Exactly solvable pieces for the spin-1/2 Heisenberg model on the J₁–J₂–J₃ square lattice, J = (1, 1, 1/3)

Spins 1/2 sit on the infinite J₁–J₂–J₃ square lattice. Its 2D cell has one site (A), and A(1,0) is A shifted by (1,0) cells. Each cell's six bonds form three symmetry classes:
class 1, J₁ = 1: A–A(1,0), A–A(0,1) (first neighbours, making a connected net)
class 2, J₂ = 1: A–A(1,1), A–A(1,−1) (second neighbours, making separate nets)
class 3, J₃ = 1/3: A–A(2,0), A–A(0,2) (third neighbours, making separate nets)
H = Σ J Sᵢ·Sⱼ counts each bond once, with ħ = 1. Bound the ground-state energy per site, e.

Decimal bounds are rounded outwards (lower ones down, upper ones up). Gaps and percentages come from the printed numbers.

Let cₖ be the mean of ⟨S·S⟩ over class k. The classes have 2, 2 and 2 bonds per site, so e = 2c₁ + 2c₂ + (2/3)c₃. An operator inequality on a small piece, averaged over its symmetry copies, constrains c₁, c₂ and c₃ in any state. Minimizing e under such constraints gives a lower bound. A piece's sites are numbered as listed, and a sum of spins shares its letter with its quantum number.

Single bonds allow −3/4 ≤ c₁, c₂, c₃ ≤ 1/4, so e ≥ −7/2, with the optimum c = (−3/4, −3/4, −3/4).

Stars.
(a) On the eight-arm star {A, A(1,0), A(−1,0), A(0,1), A(0,−1), A(1,1), A(1,−1), A(−1,1), A(−1,−1)}, K = S₂+…+S₉ and T = S₁+K give S₁·K = (1/2)T(T+1) − (1/2)K(K+1) − 3/8, with minimum −5/2 at (K, T) = (4, 7/2) (next −2 at (3, 5/2), then −3/2 at (2, 3/2)). Its bonds 1–2, 1–3, 1–4, 1–5 (class 1) and 1–6, 1–7, 1–8, 1–9 (class 2) give 4c₁ + 4c₂ ≥ −5/2, which the last optimum's −6 violates.
(b) On the twelve-arm star {A, A(1,0), A(−1,0), A(0,1), A(0,−1), A(2,0), A(−2,0), A(1,1), A(1,−1), A(−1,1), A(−1,−1), A(0,2), A(0,−2)}, K = S₂+…+S₁₃ and T = S₁+K give S₁·K = (1/2)T(T+1) − (1/2)K(K+1) − 3/8, with minimum −7/2 at (K, T) = (6, 11/2) (next −3 at (5, 9/2), then −5/2 at (4, 7/2)). Its four class-1, four class-2 and four class-3 bonds give 4c₁ + 4c₂ + 4c₃ ≥ −7/2, which the last optimum's −9 violates.
By (a) and (b), e = (1/3)(4c₁ + 4c₂) + (1/6)(4c₁ + 4c₂ + 4c₃) ≥ −5/6 − 7/12 = −17/12, now at c = (−1/4, −3/8, −1/4).

Simplices.
(c) On the 5-site simplex {A, A(1,0), A(−1,0), A(0,1), A(0,−1)}, T = S₁+…+S₅ gives (the sum of all pairs' products among S₁, S₂, S₃, S₄, S₅) = (1/2)T(T+1) − 15/8, with minimum −3/2 at T = 1/2 (next 0 at 3/2, then 5/2 at 5/2). Its bonds 1–2, 1–3, 1–4, 1–5 (class 1), 2–4, 2–5, 3–4, 3–5 (class 2) and 2–3, 4–5 (class 3) give 4c₁ + 4c₂ + 2c₃ ≥ −3/2, which the last optimum's −3 violates.
By c₃ ≤ 1/4 and (c), e = (1/3)(−c₃) + (1/2)(4c₁ + 4c₂ + 2c₃) ≥ −1/12 − 3/4 = −5/6, now at c = (−1/4, −1/4, 1/4).

Complete multipartite pieces gain nothing, as c = (−1/4, −1/4, 1/4) still satisfies all 23 inequalities kept for these pieces, which aren't listed here.

Pieces with weighted inner bonds.
(d) On the bow tie {A, A(1,1), A(−1,1), A(1,−1), A(−1,−1)}, K = S₂+S₃, L = S₄+S₅, M = K+L and T = S₁+M give 2S₁·M + S₄·S₅ + S₂·S₃ = T(T+1) − M(M+1) + (1/2)L(L+1) + (1/2)K(K+1) − 9/4, with minimum −5/2 at (K, L, M, T) = (0, 1, 1, 1/2) and (1, 1, 2, 3/2) (next −3/2 at (0, 0, 0, 1/2) and (1, 1, 1, 1/2)), up to swapping like groups of sites. Its bonds 1–2, 1–3, 1–4, 1–5 (class 2) and 2–3, 4–5 (class 3), counted with their weights, give 8c₂ + 2c₃ ≥ −5/2, which the last optimum's −3/2 satisfies.
(e) On the 8-site piece {A, A(1,0), A(−1,0), A(0,1), A(0,−1), A(2,0), A(1,1), A(1,−1)}, K = S₁+S₂, L = S₄+S₅, M = S₃+L, N = S₇+S₈, P = S₆+N, Q = M+P and T = K+Q give 3K·Q + 2S₆·N + 2S₃·L + 6S₁·S₂ = (3/2)T(T+1) − (3/2)Q(Q+1) + P(P+1) − N(N+1) + M(M+1) − L(L+1) + (3/2)K(K+1) − 6, with minimum −17/2 at (K, L, M, N, P, Q, T) = (0, 1, 1/2, 1, 1/2, 0, 0), (0, 1, 1/2, 1, 1/2, 1, 1), (1, 1, 1/2, 1, 1/2, 1, 0), (1, 1, 1/2, 1, 3/2, 2, 1) and (1, 1, 3/2, 1, 3/2, 3, 2) (next −13/2), up to swapping like groups of sites. Its seven class-1, eight class-2 and two class-3 bonds, counted with their weights, give 24c₁ + 20c₂ + 6c₃ ≥ −17/2, which the last optimum's −19/2 violates.
By (c), (d) and (e), e = (1/10)(4c₁ + 4c₂ + 2c₃) + (1/30)(8c₂ + 2c₃) + (1/15)(24c₁ + 20c₂ + 6c₃) ≥ −3/20 − 1/12 − 17/30 = −4/5, now at c = (−1/10, −7/20, 3/20).

Trial states give upper bounds.
Point the spins in a plane, and turn them by 45° and 180° per cell along the two axes. Then c₁ = (1/8)cos 45° + (1/8)cos 180°, c₂ = (1/4)cos 135° and c₃ = (1/8)cos 0° + (1/8)cos 90°, so e ≤ −0.3434.
Put A up, reversing with each step along the second axis. Then 1 of 2, 2 of 2 and 0 of 2 bonds are antiparallel, so c = (0, −1/4, 1/4) and e ≤ −1/3 < −0.3333.
On each antiparallel bond, with i up and j down, now apply exp(−2iθ SˣᵢSʸⱼ), and write s = sin θ, u = cos θ. These gates commute, and a partner of spin S shortens a site's mean spin by u^(2S). Summing 2S over a site's partners gives m = 6. With g = uᵐ⁻¹, a gated bond's ⟨S·S⟩ is multiplied by gᵢgⱼ + s(gᵢ + gⱼ), and any other's by u^(2S) for each partner that its ends don't share:
  c₁ = (1/8)u⁴ − (1/8)u¹⁰ − (1/4)su⁵
  c₂ = −(1/4)u¹⁰ − (1/2)su⁵
  c₃ = (1/8)u⁶ + (1/8)u⁸
At s = 0.23, c ≈ (−0.03333, −0.29090, 0.20677) and e ≤ −0.5106.
Or isolate the tetrahedra {A, A(2,0), A(1,1), A(1,−1)} and {A(1,0), A(1,2), A(0,1), A(2,1)}, repeated by (2,2) and (2,−2). Rotation-averaged ground states make all other bonds vanish. On {A, A(2,0), A(1,1), A(1,−1)}, K = S₁+S₂, L = S₃+S₄ and T = K+L give K·L + (1/3)S₃·S₄ + (1/3)S₁·S₂ = (1/2)T(T+1) − (1/3)L(L+1) − (1/3)K(K+1) − 1/2, with minimum −11/6 at (K, L, T) = (1, 1, 0). So e ≤ (−2 × 11/6)/8 = −11/24 < −0.4583.

Each row keeps the pieces above it, except in the last column. Gaps run from the exact fractions above to the −0.5106 of the gated state, relative to its magnitude.
pieces added | inequalities kept for these pieces (the strongest for each left side) | e ≥ | gap | e ≥ from these and single bonds
single bonds | 6 | −3.5000 | 585% | −3.5000
stars | 22 | −1.4167 | 177% | −1.4167
simplices | 5 | −0.8334 | 63% | −0.8334
complete multipartite pieces | 23 | −0.8334 | 63% | −0.9075
pieces with weighted inner bonds | 406 | −0.8000 | 57% | −0.8077
The last column also rests on:
  5c₁ + 3c₂ + c₃ ≥ −7/4, from equal weights on the triangular bipyramid {A, A(1,0), A(0,1), A(−1,0), A(1,1)}
  3c₁ + 4c₂ + 2c₃ ≥ −7/4, from equal weights on the triangular bipyramid {A(−1,0), A(0,1), A(0,−1), A, A(1,0)}
  4c₁ + 4c₂ + c₃ ≥ −7/4, from equal weights on the triangular bipyramid {A, A(1,0), A(−1,0), A(0,1), A(0,−1)}
  10c₁ + 17c₂ + 9c₃ ≥ −6, from weights 6 (1–2), 3 (1–3, 1–4, 1–5, 1–6, 2–3, 2–4, 2–5, 2–6) and 2 (4–5, 4–6, 5–6) on the 6-site piece {A, A(1,1), A(−1,1), A(1,0), A(2,0), A(1,−1)}
  for complete multipartite pieces, e = (2/27)(5c₁ + 3c₂ + c₃) + (4/27)(3c₁ + 4c₂ + 2c₃) + (8/27)(4c₁ + 4c₂ + c₃) ≥ −7/54 − 7/27 − 14/27 = −49/54
  for pieces with weighted inner bonds, e = (1/48)(8c₂ + 2c₃) + (1/52)(10c₁ + 17c₂ + 9c₃) + (47/624)(24c₁ + 20c₂ + 6c₃) ≥ −5/96 − 3/26 − 799/1248 = −21/26
Of the inequalities kept in all rows together, 447 aren't printed above, as no bound in the table needs them.

So −0.8000 ≤ e ≤ −0.5106. The gated state leaves slack 0.6166 in (c), 0.5863 in (d) and 3.1227 in (e). Multiplied by 1/10, 1/30 and 1/15, that is 21%, 7% and 72% of the gap of 0.2894. With e ≤ −0.5106, single bonds and the lettered inequalities force −0.625 ≤ c₁ ≤ 0.118; c₂ ≥ −0.375; c₃ ≥ −0.719.

Varying J₂ alone also uses:
  8c₁ + 2c₃ ≥ −5/2, from weights 2 (1–2, 1–3, 1–4, 1–5) and 1 (2–3, 4–5) on the bow tie {A, A(1,0), A(−1,0), A(0,1), A(0,−1)}
  16c₁ + 4c₂ + 2c₃ ≥ −9/2, from weights 4 (1–2, 1–3, 1–4, 1–5) and 1 (2–3, 2–4, 2–5, 3–4, 3–5, 4–5) on the 5-site simplex {A, A(1,0), A(−1,0), A(0,1), A(0,−1)}
  18c₁ + 10c₂ + 8c₃ ≥ −6, from weights 6 (1–2), 3 (1–3, 1–4, 1–5, 1–6, 2–3, 2–4, 2–5, 2–6) and 2 (4–5, 4–6, 5–6) on the 6-site piece {A, A(1,0), A(2,0), A(−1,0), A(0,1), A(0,−1)}
  44c₁ + 31c₂ + 12c₃ ≥ −57/4, from weights 10 (4–5, 4–6, 5–6), 6 (1–4, 1–5, 1–6, 2–4, 2–5, 2–6, 3–4, 3–5, 3–6) and 3 (2–3) on the 6-site piece {A(1,1), A(−1,0), A(0,−1), A, A(1,0), A(0,1)}
  12c₁ + 8c₃ ≥ −4, from weights 2 (1–2, 1–3, 1–4, 1–5, 1–6, 1–7, 1–8, 1–9) and 1 (2–3, 4–5, 6–7, 8–9) on the four-triangle windmill {A, A(1,0), A(2,0), A(−1,0), A(−2,0), A(0,1), A(0,2), A(0,−1), A(0,−2)}
  12c₁ + 8c₂ ≥ −4, from weights 2 (1–2, 1–3, 1–4, 1–5, 1–6, 1–7, 1–8, 1–9) and 1 (2–3, 4–5, 6–7, 8–9) on the four-triangle windmill {A, A(1,0), A(1,1), A(−1,0), A(−1,−1), A(0,1), A(−1,1), A(0,−1), A(1,−1)}
The bound is then a broken line:
J₂ | optimal c | e ≥
0 to 2/13 | (−3/10, 1/10, −1/20) | −19/30 + (1/5)J₂
2/13 to 31/69 | (−27/106, −5/106, −25/212) | −187/318 − (5/53)J₂
31/69 to 133/204 | (−321/1268, −75/1268, −135/1268) | −183/317 − (75/634)J₂
133/204 to 47/60 | (−63/268, −21/268, −33/268) | −37/67 − (21/134)J₂
47/60 to 8/9 | (−7/38, −17/76, 5/76) | −37/114 − (17/38)J₂
8/9 to 2 | (−1/10, −7/20, 3/20) | −1/10 − (7/10)J₂